Is there a gap in a chain of 4 species with biased exchange?

Each site of an infinite chain has the states |0⟩, |1⟩, |2⟩, |3⟩, and H = Σhᵢ, where hᵢ acts on 2 consecutive sites as 3P₁ + P₂ + P₃ + P₄ + 3P₅ + 2P₆, with orthogonal projectors on
P₁: |01⟩ − 2|10⟩
P₂: |02⟩ − 2|20⟩
P₃: |03⟩ − 4|30⟩
P₄: |12⟩ − 3|21⟩
P₅: 2|13⟩ − 3|31⟩
P₆: |23⟩ − 3|32⟩
Bound Δ, the infimum of the positive spectrum over all finite defects and domain walls between zero-energy states.

All bounds are rounded outwards (lower ones down, upper ones up). The percentage width comes from the printed bounds, as does the percentage after “at least”, which is rounded down.

The moves conserve the counts N(1), N(2) and N(3). Up to period 3, the repeating patterns on which no term acts are 0, 1, 2 and 3.

Upper bounds. H maps a finite defect in such patterns only to other shapes and positions of it, and any positive level among these is at least Δ (z is the Bloch phase per step, tried at ±1). A search of hundreds of defects for low levels gave these examples:
- …000 1 000… only hops, in steps of 1. On it 5H = 15 − 6z − 6z⁻¹. At z = 1 this is 3/5.
- …000 3 000… only hops, in steps of 1. On it 17H = 17 − 4z − 4z⁻¹. At z = 1 this is 9/17.
- …000 2 000… only hops, in steps of 1. On it 5H = 5 − 2z − 2z⁻¹. At z = 1 this is 1/5.

On 3 sites, h₁+h₂ splits the strings on which it acts into connected classes. Those with the lowest nonzero levels are:
002 020 200 (and 1 more with this spectrum): [[1,−2,0], [−2,5,−2], [0,−2,4]]/5, eigenvalues 0, 3/5, 7/5
003 030 300 (and 1 more with this spectrum): [[1,−4,0], [−4,17,−4], [0,−4,16]]/17, eigenvalues 0, 13/17, 21/17
012 021 102 120 201 210: [[7,−3,−12,0,0,0], [−3,11,0,0,−4,0], [−12,0,26,−4,0,0], [0,0,−4,9,0,−3], [0,−4,0,0,14,−12], [0,0,0,−3,−12,33]]/10, characteristic polynomial x(625x⁵ − 6250x⁴ + 22225x³ − 34275x² + 23174x − 5607), eigenvalues 0, 0.602, 0.836, 1.40, 3.24, …
023 032 203 230 302 320: [[34,−51,−34,0,0,0], [−51,158,0,0,−20,0], [−34,0,73,−20,0,0], [0,0,−20,97,0,−51], [0,−20,0,0,97,−34], [0,0,0,−51,−34,221]]/85, eigenvalues 0, 0.757, 0.955, 1.26, 2.13, …
112 121 211 (and 1 more with this spectrum): [[1,−3,0], [−3,10,−3], [0,−3,9]]/10, eigenvalues 0, 7/10, 13/10
123 132 213 231 312 321: [[39,−78,−39,0,0,0], [−78,354,0,0,−180,0], [−39,0,237,−180,0,0], [0,0,−180,296,0,−78], [0,−180,0,0,283,−39], [0,0,0,−78,−39,351]]/130, eigenvalues 0, 0.650, 1.15, 2.58, 3.65, …

A short certificate, checked exactly, is M = {h₁,h₂} + ΣᵢΣ_P aᵢ(P) g(P) Pᵢ ≥ 0, where h = Σg(P) P:
projector | g | a₁, a₂ | g − Σa
P₁ | 3 | 1.5, 1.32 | 0.18
P₂, P₄ | 1 | 0.49, 0.33 | 0.18
P₃ | 1 | 0.4, 0.42 | 0.18
P₅ | 3 | 1.15, 1.67 | 0.18
P₆ | 2 | 0.35, 1.47 | 0.18
The anticommutators have total weight 1 at distance 1, as in H², and farther terms commute and have products ≥ 0. So the translates of M add up to at most H² − 0.18H, and Δ ≥ 0.18.

Lower bounds. Let εₘ be the least nonzero level of m consecutive terms with open ends. Terms more than 1 apart commute, so their products are ≥ 0, and ‖h‖ ≤ 3. Squaring the block and adding its translates, as Knabe did, then gives Δ ≥ (mεₘ − 3)/(m − 1), which no length below makes positive. More flexibly, a semidefinite program makes Σᵢⱼhᵢhⱼ/(m − |i − j|) − γΣhᵢ/m + Y⊗1 − 1⊗Y ≥ 0 on the block, where Y acts on the excited states of m − 1 terms, within each class of strings that they connect. Over all translates Y cancels and only distant products are missing, so H² ≥ γH and Δ ≥ γ.
m | largest matrix | εₘ ≥ | in the class of | unknowns in Y | γ | seconds
2 | 6 | 3/5 | 002 | 6 | 0.183 | 0.04
3 | 24 | 0.4343 | 0002 | 96 | 0.199999 | 0.1
4 | 60 | 0.3527 | 00002 | – | not run | 0.05
5 | 180 | 0.3071 | 000002 | – | not run | 0.2

What mattered at m = 3. Each version of that inequality is limited by a worst block state (uncertified), whose products at distance 0, 1, … add up to about the best γ, in units of its energy. With Y = 0 it has 20, 45, 35% of its energy on successive terms, whereas Y forces equal shares.
version | % of its energy in the leading parts of h | products by distance | γ
Y = 0 | P₅: 60, P₆: 39, P₄: 1 | 2.597, −2.687, ≈0 | none
no products beyond distance 1 | P₂: 56, P₄: 23, P₅: 21, the rest: <1 | 1.420, −1.224 | 0.1955
full | P₂: 100 | 1.000, −0.800, ≈0 | 0.199999

So 0.199999 ≤ Δ ≤ 1/5, a width of under 0.001% of the upper bound. The level ε₅ exceeds Δ by at least 53%.